Relaxation rate of a birth–death process with self-repressed production

A count n = 0, 1, 2, … rises by one at rate b(n) = 4/(n + 1) (self-repressed production) and falls by one at rate d(n) = 0.25n (decay). Bound the generator's gap Δ, with no cut-off on n.

Bounds are rounded outwards (lower ones down, upper ones up), and the constant B in Hardy's inequality is rounded up. Percentages come from the printed bounds.

For any observable f, the differences f(n+1) − f(n) decay under a tridiagonal matrix whose row n is −d(n), a(n) = b(n) + d(n+1), −b(n+1). Constants drop out, so its lowest level is Δ. A positive trial vector with successive ratios v(n) gives Chen's Barta-type bound Δ ≥ inf κ(n), κ = a(n) − d(n)/v(n−1) − b(n+1)v(n).
With v = 1, κ = (n² + 3n + 18)/[4(n + 1)(n + 2)], and runs 2.25, 11/12, 7/12, 0.45, 23/60, 29/84, …. Its infimum is the limit n → ∞, so Δ ≥ 1/4.
With v = 6/5, κ = (5n³ + 45n² + 4n + 444)/[120(n + 1)(n + 2)], and runs 1.85, 83/120, 7/15, 0.415, 5/12, 0.439, …. Its least value is at n = 3, so Δ ≥ 0.415.

From π(n+1)/π(n) = b(n)/d(n+1), the equilibrium π runs 0.0023, 0.037, 0.150, 0.266, 0.266, 0.170, 0.076, 0.025, 0.0062, …, with median 4. Hardy's inequality gives Δ ≥ 1/(4B), where B is the largest product of a tail's probability and the resistance Σ1/(πb) between it and the median. From the unrounded π, the largest on each side are 0.456 × 3.76 for n ≤ 3 and 0.108 × 13.5 for n ≥ 6. So Δ ≥ 1/(4 × 1.72) ≥ 0.145.

To force κ ≥ x, take p(n) = b(n+1)v(n) from the pivots p(n) = a(n) − x − b(n)d(n)/p(n−1):
n | b | d | a | p at x = 0.44, rounded down | at 0.45, up
0 | 4 | 0 | 4.25 | 3.81 | 3.8
1 | 2 | 0.25 | 2.5 | 1.92 | 1.92
2 | 4/3 | 0.5 | 25/12 | 1.29 | 1.29
3 | 1 | 0.75 | 2 | 0.978 | 0.969
4 | 0.8 | 1 | 2.05 | 0.792 | 0.775
5 | 2/3 | 1.25 | 13/6 | 0.674 | 0.642
6 | 4/7 | 1.5 | 65/28 | 0.609 | 0.537
7 | 0.5 | 1.75 | 2.5 | – | 0.421
8 | 4/9 | 2 | 97/36 | – | 0.134
9 | 0.4 | 2.25 | 2.9 | – | −4.26
As p(6) ≥ (6/5)b(7), continue with v = 6/5. Then κ(7 + j) − 0.44 ≥ (25j³ + 486j² + 2357j + 2952)/[600(j + 8)(j + 9)] ≥ 0, so Δ ≥ 0.44. The pivot −4.26 shows that a finite block has a level at or below 0.45, so Δ ≤ 0.45.

The same two tests, with x optimized:
pivots kept | tail v | Δ ≥ | Δ ≤ | width over the best upper bound | seconds
2 | 7/6 | 0.415 | 2.26 | 413% | 0.06
4 | 11/9 | 0.417 | 0.922 | 113% | 0.06
6 | 7/6 | 0.4430 | 0.548 | 24% | 0.07
7 | 8/7 | 0.4454 | 0.486 | 9.1% | 0.06
9 | 11/10 | 0.446613 | 0.4499 | 0.74% | 0.05
11 | 11/10 | 0.446640 | 0.44676 | 0.027% | 0.06
13 | 11/10 | 0.446643 | 0.446645 | <0.001% | 0.04

So 0.446643 ≤ Δ ≤ 0.446645, a width of under 0.001% of the upper bound. Hardy reaches 32% of that bound, and v = 6/5 reaches 93%. The test function n has ⟨b⟩/Var n ≈ 0.935/2.01, about 1.04 times that bound (uncertified).